Glauber dynamics of a lattice gas on the anisotropic triangular lattice

Every site of the anisotropic triangular lattice (each site has 4 slanted bonds and 2 horizontal bonds) has a particle (●) or none (○). A configuration's weight has a factor 3/2 per slanted bond with both ends occupied, 1/3 per horizontal bond with both ends occupied and 1/4 per particle. At rate 1 each site is redrawn given the rest. Bound the generator's least nonzero decay rate Δ, for all large periodic systems whose sides are multiples of 6 cells.

All bounds and ranges are rounded outwards (lower limits down, upper ones up). The percentage width comes from the printed bounds.

Dobrushin's bound. A one-site difference between two coupled copies heals at rate 1. It spreads to a neighbour no faster than its influence, the total variation by which it changes that neighbour's law. So Δ ≥ 1 − Σ influence. Throughout, outside neighbours are treated as independent, even if shared or adjacent, which only adds cases. A site's law, as one neighbour (the partner) changes, with one row for each value of its odds:
other neighbours | odds ●:○ without the partner | P(●) if the partner is ●, ○ | influence (decimals rounded up)
slanted bond (largest only):
slanted ●●●, horizontal ●● | 3:32 | 9/73, 3/35 | 96/2555
slanted ●●●, horizontal ●○ | 9:32 | 27/91, 9/41 | 288/3731
slanted ●●●, horizontal ○○ | 27:32 | 81/145, 27/59 | 864/8555
slanted ●●○, horizontal ●○ | 3:16 | 9/41, 3/19 | 48/779
slanted ●●○, horizontal ○○ | 9:16 | 27/59, 9/25 | 144/1475
slanted ●○○, horizontal ●○ | 1:8 | 3/19, 1/9 | 8/171
slanted ●○○, horizontal ○○ | 3:8 | 9/25, 3/11 | 24/275
slanted ○○○, horizontal ○○ | 1:4 | 3/11, 1/5 | 4/55
horizontal bond (largest only):
slanted ●●●●, horizontal ● | 27:64 | 9/73, 27/91 | 1152/6643
slanted ●●●●, horizontal ○ | 81:64 | 27/91, 81/145 | 0.2620
slanted ●●●○, horizontal ● | 9:32 | 3/35, 9/41 | 192/1435
slanted ●●●○, horizontal ○ | 27:32 | 9/41, 27/59 | 576/2419
slanted ●●○○, horizontal ● | 3:16 | 1/17, 3/19 | 32/323
slanted ●●○○, horizontal ○ | 9:16 | 3/19, 9/25 | 96/475
slanted ●○○○, horizontal ○ | 3:8 | 1/9, 3/11 | 16/99
slanted ○○○○, horizontal ○ | 1:4 | 1/13, 1/5 | 8/65
With the largest influences rounded up, 1 − (4·0.101 + 2·0.262) gives Δ ≥ 0.072.

Pairs. Minus the generator is a sum H of projectors hₓ = 1 − (conditional average over site x), which commute unless adjacent, so H² ≥ H + Σ{h,h′} over bonds. Also {h,h′} ≥ −c(h + h′), with c the two sites' maximal correlation given the rest. The largest distinct values:
bond | their odds without each other | joint weights | c²
slanted | 27:32, 27:32 | [[2187,1728], [1728,2048]] | 1492992²/(3915·3776·3915·3776) = 0.0102
horizontal | 81:64, 81:64 | [[2187,5184], [5184,4096]] | 0.0686
So the largest c on each bond equals the largest influence, and this gains nothing on Dobrushin.

The coefficient of h may depend on the other sites, which h leaves alone. An exact check shows {h,h′} + ah + a′h′ ≥ 0 with these a, listed by the site's odds without its partner, for partner ●, ○:
slanted bond: 3:32 → 0.01, 0.05; 9:32 → 0.03, 0.1; 27:32 → 0.07, 0.19; 9:16 → 0.04, 0.16; 1:16 → −0.03, 0.08; 3:16 → 0.02, 0.08; 1:24 → −0.04, 0.09; 3:8 → 0.02, 0.13; 1:36 → −0.04, 0.08; 1:8 → 0, 0.07; 1:12 → −0.01, 0.07; 1:4 → 0, 0.11
horizontal bond: 27:64 → 0.32, 0.16; 81:64 → 0.39, 0.19; 9:32 → 0.35, 0.12; 27:32 → 0.4, 0.18; 3:16 → 0.29, 0.09; 9:16 → 0.4, 0.16; 1:8 → 0.22, 0.07; 3:8 → 0.4, 0.13; 1:12 → 0.16, 0.05; 1:4 → 0.34, 0.11
Over its bonds, a site's a add up, for example, to 0.1 + 3·0.02 + 0.12 + 0.4 = 0.68 amid slanted ●●●○, horizontal ●○; 2·0.08 + 2·0 + 0.09 + 0.4 = 0.65 amid slanted ●●○○, horizontal ●○; 0.19 + 3·0.04 + 2·0.18 = 0.67 amid slanted ●●●○, horizontal ○○; 2·0.16 + 2·0.02 + 2·0.16 = 0.68 amid slanted ●●○○, horizontal ○○; 3·0.07 − 0.01 + 0.07 + 0.4 = 0.67 amid slanted ●○○○, horizontal ●○; 3·0.13 + 0 + 2·0.13 = 0.65 amid slanted ●○○○, horizontal ○○; 4·0.11 + 2·0.11 = 0.66 amid slanted ○○○○, horizontal ○○. The largest possible sum is 0.68, so Δ ≥ 0.32.

Clusters. A semidefinite program shares the products in H² among the bonds and the connected sets of k sites, so that each set's Σb{h,h′} + Σah is ≥ 0 for every boundary. Then Δ ≥ 1 − Σa, summed over the sets that contain a site.
k | shapes | boundary cases | Δ ≥ (each a constant) | Δ ≥ (each a depends on the neighbours) | unknowns in the latter | seconds
2 | 2 | 133 | 0.0721 | 0.362 | 44 | 0.08
3 | 4 | 2394 | 0.462 | 0.629 | 274 | 5
Without the positive products of non-neighbours, k = 3 gives 0.629.

Upper bound. Δ ≤ ⟨H²⟩/⟨H⟩ for any test function. Take Σεₓuₓ, with u = 1, 0 on ●, ○ and ε having phases in multiples of π/3 whose differences have mean cosine 0 on slanted bonds and −1 on horizontal bonds (averaging over the pattern's symmetric images gives every such bond that mean). With dₓ = hₓuₓ, the ratio is 1 + 2Σ_bonds Re(ε*ε′)⟨dd′⟩/Σ_sites |ε|²⟨d²⟩. Each average lies between its extremes over all boundary conditions of a surrounding patch:
patch | ⟨d²⟩ | ⟨dd′⟩ slanted | ⟨dd′⟩ horizontal | Δ ≤
10 sites (0.03 s) | 0.125 to 0.187 | −0.0138 to −0.0066 | 0.0159 to 0.0281 | 0.830
14 sites (0.04 s) | 0.137 to 0.182 | −0.0129 to −0.0077 | 0.0161 to 0.0257 | 0.824
20 sites (0.7 s) | 0.146 to 0.162 | −0.0119 to −0.0089 | 0.019 to 0.025 | 0.766
Per cell, the last is 1 + (−2·0.019)/(0.162). So 0.629 ≤ Δ ≤ 0.766, a width of 18% of the upper bound.